A lower bound from overlapping impurity models for a heptagonal bipyramid in the Hubbard model

The nine sites have one orbital each, and the 21 bonds are 1–2–…–8, 1–7, 1–8, 1–9, 2–8, 2–9, 3–8, 3–9, 4–8, 4–9, 5–8, 5–9, 6–8, 6–9 and 7–9. The Hamiltonian is H = −t Σ hᵢⱼ + U Σ nᵢ↑nᵢ↓, where hᵢⱼ = Σσ (c†ᵢσ cⱼσ + h.c.) hops along a bond. Here t = −1 and U = 1, so energies are in units of |t|.

We bound E₀, the lowest energy of this finite lattice model with seven electrons, by writing H as small impurity models plus free electrons.

Bounds are rounded outwards (lower ones down, upper ones up). Gaps and their percentages come from the printed numbers.

The one-electron levels are −2.873, −1.802 (twice), −0.445 (twice), 0, 1.247 (twice) and 4.873, so seven free electrons leave an open shell, with one in the two orbitals at −0.445. The best determinant found gives −12.064 and a Lanczos vector of spin 1/2 over 10,584 determinants gives E₀ ≤ −12.165. The difference, 0.101, serves as the correlation energy.

Let P be the spin-summed density matrix of free electrons at a temperature τ. For τ = 0.2, the best of seven tried for single sites, the chemical potential is −0.68 and the occupations, each rounded from its full value, are over 1.99, 1.99 (×2), 0.47 (×2), 0.07 and under 0.01 (×3). In P, site i is tied to just one other orbital, its bath fᵢ ∝ Σ Pᵢⱼcⱼ over j ≠ i. Since n↑n↓ = 0.5(n − 1)² + 0.5(n − 1), we take from H, for each site, the two-orbital piece 0.5(nᵢ − 1)² − vΣσ(c†ᵢσfᵢσ + h.c.) + a(nᵢ − 1) + b(Σσ f†ᵢσfᵢσ − 1), with fᵢ normalized. What remains has no interaction, and the lowest energies of all the parts add up to a lower bound, although the fᵢ overlap. A piece's lowest energy is taken over all electron numbers. Below, fᵢ is row i of 100P, rounded and without its smallest entries, for the first of the equivalent sites; v, a and b are tuned; and the slack is the piece's mean in the symmetry-averaged trial state less its bound.

sites | fᵢ ∝ | v | a | b | energy ≥ | slack
1, 2, 3, 4, 5, 6, 7 | −44c₂ − 44c₇ + 34c₃ + 34c₆ − 26c₈ − 26c₉ + 6c₄ + 6c₅ | 0.25 | 0.02 | −0.27 | −0.3425 | 0.063
8, 9 | 60c₉ − 26c₁ − 26c₂ − 26c₃ − 26c₄ − 26c₅ − 26c₆ − 26c₇ | 0.59 | 0.1 | −0.58 | −1.0809 | 0.011

The 9 pieces add up to at least −4.5593. H's one-body matrix less theirs has eigenvalues e = −0.6371 (twice), −0.6250, −0.6196 (twice), −0.6155, 0.9955 (twice) and 4.4728, and the remainder is Σ e(n − 1) over those orbitals, plus (U/2)(7 − 9) = −1. With 7 electrons Σ e(n − 1) is at least −7.128, so E₀ ≥ −1 − 7.128 − 4.5593 = −12.6873. The 9 pieces' slacks add up to 0.463, which is 89% of the 0.5223 between this and the upper bound.

With P unrounded, τ sets how far the baths reach. A piece can also be a bond with its baths (orthogonalized to it and each other), any one-body terms and tuned shares of U. Each bound is found and verified in about 0.07 s for sites and 0.2 s for bonds, and gaps are shares of the correlation energy.

τ | neighbours' share of Σ Pᵢⱼ², i ≠ j | E₀ ≥ from 9 sites | gap | E₀ ≥ from 21 bonds | gap
0.1 | 66% | −12.658 | 488% | −12.544 | 375%
0.2 | 66% | −12.646 | 476% | −12.540 | 371%
0.3 | 67% | −12.674 | 504% | −12.556 | 387%
0.5 | 72% | −12.845 | 673% | −12.646 | 476%
0.7 | 77% | −12.871 | 699% | −12.719 | 549%
1 | 83% | −12.853 | 681% | −12.731 | 560%
2 | 95% | −12.839 | 667% | −12.732 | 561%

At τ = 0.2, the 56 connected triples with their baths (up to six orbitals, 37 s) give E₀ ≥ −12.268, a gap of 102%. Without baths, the bounds and gaps are −13.399 (1222%) for sites, −13.302 (1126%) for bonds, −13.123 (949%) for triples and −12.955 (782%) for connected sets of four. At best, −12.268 ≤ E₀ ≤ −12.165. At other U, the best of those temperatures give:

U | best determinant | E₀ ≤ | τ | E₀ ≥ from sites | gap | τ | E₀ ≥ from bonds | gap
0.5 | −12.7302 | −12.7558 | 0.2 | −13.0052 | 974% | 0.2 | −12.9299 | 680%
2 | −10.742 | −11.138 | 0.2 | −12.203 | 269% | 0.1 | −11.924 | 198%
4 | −8.404 | −9.630 | 0.7 | −11.523 | 154% | 0.5 | −11.007 | 112%
8 | −6.857 | −8.110 | 0.7 | −10.648 | 203% | 2 | −9.979 | 149%